Three strictly correlated electrons in a dot of 10 squares

In the continuous plane, the density ρ is constant on unit squares, listed with their lowest corners: A (1,0) 0.4, B (0,1) 0.5, C (1,1) 0.3, D (2,1) 0.4, E (0,2) 0.2, F (1,2) 0.1, G (2,2) 0.2, H (3,2) 0.4, J (0,3) 0.2, K (2,3) 0.3. Pairs at distance d repel with w = 1/√(d² + 1). V is the least mean repulsion of any plan, a joint distribution of the 3 positions with density ρ.

Bounds on V are rounded outwards (lower ones down, upper ones up), and the constant κ is rounded up. Gaps come from the printed numbers.

With ∫rρ = (5.3, 6) and ∫r²ρ = 27.600, the mean d² of a pair is at most (27.600 − 64.09/3) ≈ 6.237, which would need a fixed centre of mass. As w is falling and convex in d², V ≥ 1.115.

A plan on cell centres becomes a continuous one, with the same distances, when all particles slide together across their cells. This one gives V ≤ 1.261:
probability | cells | d² | repulsion, rounded
0.1 | ADJ | 2, 10, 8 | 0.5774 + 0.3015 + 0.3333 = 1.2122
0.2 | AEG | 5, 5, 4 | 0.4082 + 0.4082 + 0.4472 = 1.2636
0.1 | AFH | 4, 8, 4 | 0.4472 + 0.3333 + 0.4472 = 1.2277
0.2 | BCH | 1, 10, 5 | 0.7071 + 0.3015 + 0.4082 = 1.4168
0.3 | BDK | 4, 8, 4 | 0.4472 + 0.3333 + 0.4472 = 1.2277
0.1 | CHJ | 5, 5, 10 | 0.4082 + 0.4082 + 0.3015 = 1.1179

For a lower bound, take any plan and round each coordinate up or down at random, independently and without bias, to a mesh of spacing h. That adds a variance of h²/6 on average, so if w″ ≤ κ the repulsion rises by at most κh²/6 for each pair and axis, or κh² in all. Here w″ peaks at d² = 1.5, and κ = 0.203 suffices. Whatever the plan, each cell's weight goes equally to its corners, giving node occupations m. So for any potential u on the nodes, the rounded plan costs at least the mesh bound, Σmu + min(repulsion − Σu), minimized over all their configurations. For h = 1, with an optimal u rounded:
y = 0, x = 1, 2: m = 0.1, 0.1; u = 0.14, 0.136
y = 1, x = 0, 1, 2, 3: m = 0.125, 0.3, 0.275, 0.1; u = 0.155, 0.367, 0.412, 0.246
y = 2, x = 0, 1, 2, 3, 4: m = 0.175, 0.275, 0.25, 0.25, 0.1; u = 0.201, 0.477, 0.556, 0.329, 0.099
y = 3, x = 0, 1, 2, 3, 4: m = 0.1, 0.125, 0.15, 0.225, 0.1; u = 0.141, 0.287, 0.37, 0.224, 0.043
y = 4, x = 0, 1, 2, 3: m = 0.05, 0.05, 0.075, 0.075; u = 0, 0.081, 0.114, 0.043
Rounded down, Σmu is 0.8684 and the minimum is 0.2801, with particles at (2, 1), (1, 2) and (4, 3).

Finer meshes, with upper bounds from sliding plans across cells of side h (the best of which stands for V in gap/V), give
h | nodes | mesh bound | κh², rounded up | V ≥ | V ≤ | gap/V | time
1 | 20 | 1.148 | 0.203 | 0.945 | 1.261 | 26% | 0.02 s
1/2 | 59 | 1.181 | 0.051 | 1.130 | 1.211 | 6.8% | 0.06 s
1/3 | 118 | 1.188 | 0.023 | 1.165 | 1.201 | 3.0% | 0.2 s
1/4 | 197 | 1.1907 | 0.0127 | 1.1780 | 1.1978 | 1.7% | 0.9 s
1/6 | 415 | 1.1925 | 0.0057 | 1.1868 | 1.1957 | 0.74% | 8 s

Averages over the finest plan (uncertified):
one electron in | the others' centre | nearest neighbour
A, around (1.5, 0.5) | (1.9, 2.5) | 2.0
B, around (0.5, 1.5) | (2.5, 2.3) | 1.9
C, around (1.5, 1.5) | (1.9, 2.3) | 1.9
D, around (2.5, 1.5) | (1.3, 2.4) | 1.9
E, around (0.5, 2.5) | (2.4, 1.6) | 2.1
F, around (1.5, 2.5) | (2.3, 1.5) | 1.9
G, around (2.5, 2.5) | (1.2, 1.5) | 2.0
H, around (3.5, 2.5) | (1.1, 1.7) | 2.2
J, around (0.5, 3.5) | (2.0, 1.5) | 2.4
K, around (2.5, 3.5) | (1.5, 1.4) | 2.2